LiHe₃⁸⁺ as an irregular planar cluster: a lower bound from the local energy of a combination of Slater functions

An electron moves around these fixed nuclei, with positions (x, y, z) in bohr:
  1: charge 3 at (0.03, 0.08, 0)
  2: charge 2 at (−0.37, 0.04, 0)
  3: charge 2 at (−0.13, −0.27, 0)
  4: charge 2 at (0.38, −0.05, 0)
E is the ground-state energy. In atomic units, without the constant repulsion between the nuclei, H = −∇²/2 + V, where V is the sum over the nuclei of −(charge)/(distance from the nucleus). Write Δ for ∇².
A variational calculation with many Gaussians gives E ≈ −18.89 (computed). The task is to prove a lower bound without a basis set.

Terms that are alike share a coefficient, and are written as sums:
  Σ is over all the nuclei
  Σ_B is over nucleus 2
  Σ_D is over nucleus 4
  Σ_K is over the pair (1, 4), 0.37 apart
  Σ_L is over the pair (1, 2), 0.40 apart
  Σ_M is over the pair (1, 3), 0.38 apart
  Σ_N is over the pair (2, 3), 0.39 apart
  Σ_O is over the pair (3, 4), 0.56 apart
  Σ_U is over the triple (1, 3, 4)
Inside a sum, a, b and d are the electron's distances from the first, second and third nucleus. So |∇a| = 1 and Δa = 2/a, and c = ∇a·∇b is the cosine of the angle between the directions to the two nuclei. Also r² = x² + y² + z².

For a positive function P, which may have cusps but no kink across a surface, the local energy of φ = P is
  W = Hφ/φ = V − ΔP/(2P).
For any state ψ, integration by parts gives ⟨ψ|H − W|ψ⟩ = ∫|∇ψ − ψ∇φ/φ|²/2 ≥ 0, so E ≥ inf W (Barta's inequality). If P is a linear combination of fixed functions, W ≥ a given bound is one linear constraint on the coefficients for each point, so the best bound comes from linear programs, and needs no integrals. Only a few constraints are active. Adding a multiple of f to P changes W at the rate ((V − W)f − Δf/2)/P. The sum of these rates, weighted by the active constraints' Lagrange multipliers, is the rate at which the best bound starts to change, so it gives the coefficient's sign. The exception is an f that outgrows P far away, as a negative coefficient would then make P negative. Limits are for ε → 0⁺. Where W diverges, the constraint is that its leading coefficient is not negative, and the rates are those of that coefficient. The rates use the printed coefficients. Multipliers and optimized values are only computed. The multipliers add up to 1, apart from those where W diverges, and negligible ones are left out. “Proved” means that P > 0 and W ≥ the bound were verified for all configurations by interval arithmetic on boxes, with 1/r as a coordinate far away, and with each pole bounded through its coefficient. Proved bounds are rounded down, and the gaps and their percentages come from the bounds and E as printed.

Far away, W tends to −k²/2 if P falls off as exp(−kr), so the bound can only approach E if k ≤ √(−2E) ≈ 6.15. Start with equal orbitals on all the nuclei, P = Σ(exp(−5.2a)). At a nucleus, W has a pole with coefficient 5.2/P minus the charge. For one nucleus of each kind:
  nucleus 1: P ≈ 1.402, coefficient 0.709
  nucleus 2: P ≈ 1.274, coefficient 2.082
  nucleus 3: P ≈ 1.321, coefficient 1.936
  nucleus 4: P ≈ 1.219, coefficient 2.266
No pole is negative, and E ≥ −27.2 is proved, which leaves a gap of 8.3 to the computed E. W is lowest at (−0.07, −0.04, 0), 0.16 from nucleus 1, which is constraint (1).

Each new term comes from a scan of simple ones, with exponents and constants sized from the variational calculation. Every candidate in turn is added, with all the coefficients roughly optimized, and is set aside if that fails or makes them very large. One of the rest is picked by how close its bound comes to the computed E, with a penalty for a long formula. The other candidates shown are sampled afterwards, favouring those that gain, but leaving out any that beat it or nearly tie. Pairs of the candidates shown are tried too, though some may be skipped. A pair is kept only if it looks clearly better than those tried that include the term picked and have no tiny coefficient. The search also tries dropping a term that it added earlier. These tries are reported only when they are adopted.

Round 1. About 190 candidates are tried for a term βf, including these:
  f = Σ_O(exp(−7.5a − 7.5b)), Δf = Σ_O((−15/a − 15/b + 112.5(1 + c)) exp(−7.5a − 7.5b)).
  f = exp(−10√(0.1 + r²)), Δf = (100r²/(0.1 + r²) + 10r²/((0.1 + r²)√(0.1 + r²)) − 30/√(0.1 + r²)) exp(−10√(0.1 + r²)).
  f = Σ_M(exp(−4.16a − 1.04b)), Δf = Σ_M((−8.32/a − 2.08/b + 1.0816(17 + 8c)) exp(−4.16a − 1.04b)).
  f = Σ_N(a² exp(−5.2b)), Δf = Σ_N((6 − 10.4a²/b + 27.04a² − 20.8ac) exp(−5.2b)). It outgrows P far away, so β ≥ 0.
With all the coefficients optimized again:
  f | rate at (1) | best β | bound
  Σ_O(exp(−7.5a − 7.5b)) | −0.036 | no gain (meaning under about 1% of what is left to gain)
  exp(−10√(0.1 + r²)) | 1.1 | 8.3 | −22.7
  Σ_M(exp(−4.16a − 1.04b)) | 5.7 | 2.6 | −23.6
  Σ_N(a² exp(−5.2b)) | −0.93 | no gain
Keep exp(−10√(0.1 + r²)), so that P = Σ(exp(−5.2a)) + β exp(−10√(0.1 + r²)).
With β = 8, E ≥ −22.8 is proved, which leaves a gap of 3.9.

Round 2. About 190 candidates are tried for a term γf, including these:
  f = Σ_M((b − a) exp(−5.2b)), Δf = Σ_M((−2/a + 2/b − 10.4(b − a)/b + 10.4(c − 1) + 27.04(b − a)) exp(−5.2b)).
  f = Σ_B(a exp(−5.2a)), Δf = Σ_B((2/a − 20.8 + 27.04a) exp(−5.2a)). It outgrows P far away, so γ ≥ 0.
  f = Σ_O(exp(−5a − 5b)), Δf = Σ_O((−10/a − 10/b + 50 + 50c) exp(−5a − 5b)).
  f = Σ_O((a + b)² exp(−2.6a − 2.6b)), Δf = Σ_O((4(a + b)/a − 5.2(a + b)²/a + 4(a + b)/b − 5.2(a + b)²/b + 4(1 + c) − 20.8(1 + c)(a + b) + 13.52(1 + c)(a + b)²) exp(−2.6a − 2.6b)). It outgrows P far away, so γ ≥ 0.
  f = Σ_L(exp(−5a − 5b)), Δf = Σ_L((−10/a − 10/b + 50 + 50c) exp(−5a − 5b)).
  f = Σ_L(exp(−7.5a − 7.5b)), Δf = Σ_L((−15/a − 15/b + 112.5(1 + c)) exp(−7.5a − 7.5b)).
With all the coefficients optimized again:
  f | best γ | bound
  Σ_M((b − a) exp(−5.2b)) | 1.0 | −21.6
  Σ_B(a exp(−5.2a)) | no gain
  Σ_O(exp(−5a − 5b)) | −0.27 | −22.7
  Σ_O((a + b)² exp(−2.6a − 2.6b)) | no gain
  Σ_L(exp(−5a − 5b)) | 0.44 | −22.3
  Σ_L(exp(−7.5a − 7.5b)) | 0.88 | −22.5
Keep Σ_M((b − a) exp(−5.2b)), so that P = Σ(exp(−5.2a)) + β exp(−10√(0.1 + r²)) + γ Σ_M((b − a) exp(−5.2b)).
With γ = 1 and β = 8, E ≥ −21.7 is proved, which leaves a gap of 2.8.

Round 3. About 190 candidates are tried for a term δf, including these:
  f = Σ_B(a² exp(−10a)), Δf = Σ_B((6 − 60a + 100a²) exp(−10a)).
  f = Σ_U(exp(−1.8a − 1.8b − 1.8d)).
  f = Σ_D(exp(−5.2a)/(0.3 + a)), Δf = Σ_D((−10.4/(a(0.3 + a)) + 27.04/(0.3 + a) − 2/(a(0.3 + a)²) + 10.4/(0.3 + a)² + 2/(0.3 + a)³) exp(−5.2a)).
  f = Σ_K(exp(−7.5a − 7.5b)), Δf = Σ_K((−15/a − 15/b + 112.5(1 + c)) exp(−7.5a − 7.5b)).
  f = Σ_B(a² exp(−5.2a)), Δf = Σ_B((6 − 31.2a + 27.04a²) exp(−5.2a)). It outgrows P far away, so δ ≥ 0.
  f = Σ_N(a² exp(−5.2b)). It outgrows P far away, so δ ≥ 0.
With all the coefficients optimized again:
  f | best δ | bound
  Σ_B(a² exp(−10a)) | −1.2 | −21.60
  Σ_U(exp(−1.8a − 1.8b − 1.8d)) | 0.15 | −21.52
  Σ_D(exp(−5.2a)/(0.3 + a)) | −0.12 | −21.37
  Σ_K(exp(−7.5a − 7.5b)) | 0.087 | −21.46
  Σ_B(a² exp(−5.2a)) | no gain
  Σ_N(a² exp(−5.2b)) | no gain
Keep Σ_D(exp(−5.2a)/(0.3 + a)), so that P = Σ(exp(−5.2a)) + β exp(−10√(0.1 + r²)) + γ Σ_M((b − a) exp(−5.2b)) + δ Σ_D(exp(−5.2a)/(0.3 + a)).
With δ = −0.1, γ = 1 and β = 8, E ≥ −21.5 is proved, which leaves a gap of 2.6.

So far, P = Σ(exp(−5.2a)) + 8 exp(−10√(0.1 + r²)) + Σ_M((b − a) exp(−5.2b)) − 0.1 Σ_D(exp(−5.2a)/(0.3 + a))
gives E ≥ −21.5. The gap is 14% of the binding energy, −E.

The search went further, and tried other values of k. Those steps are left out, as each gained little or was not proved, but they did lead to a better bound. The best one proved is E ≥ −21.3, which leaves a gap of 2.4, and comes from
  P = Σ(exp(−5.2a)) + 9 exp(−10√(0.1 + r²)) + Σ_M((b − a) exp(−5.2b)) − 0.1 Σ_D(exp(−5.2a)/(0.3 + a)) − 0.3 Σ_B(exp(−10a)).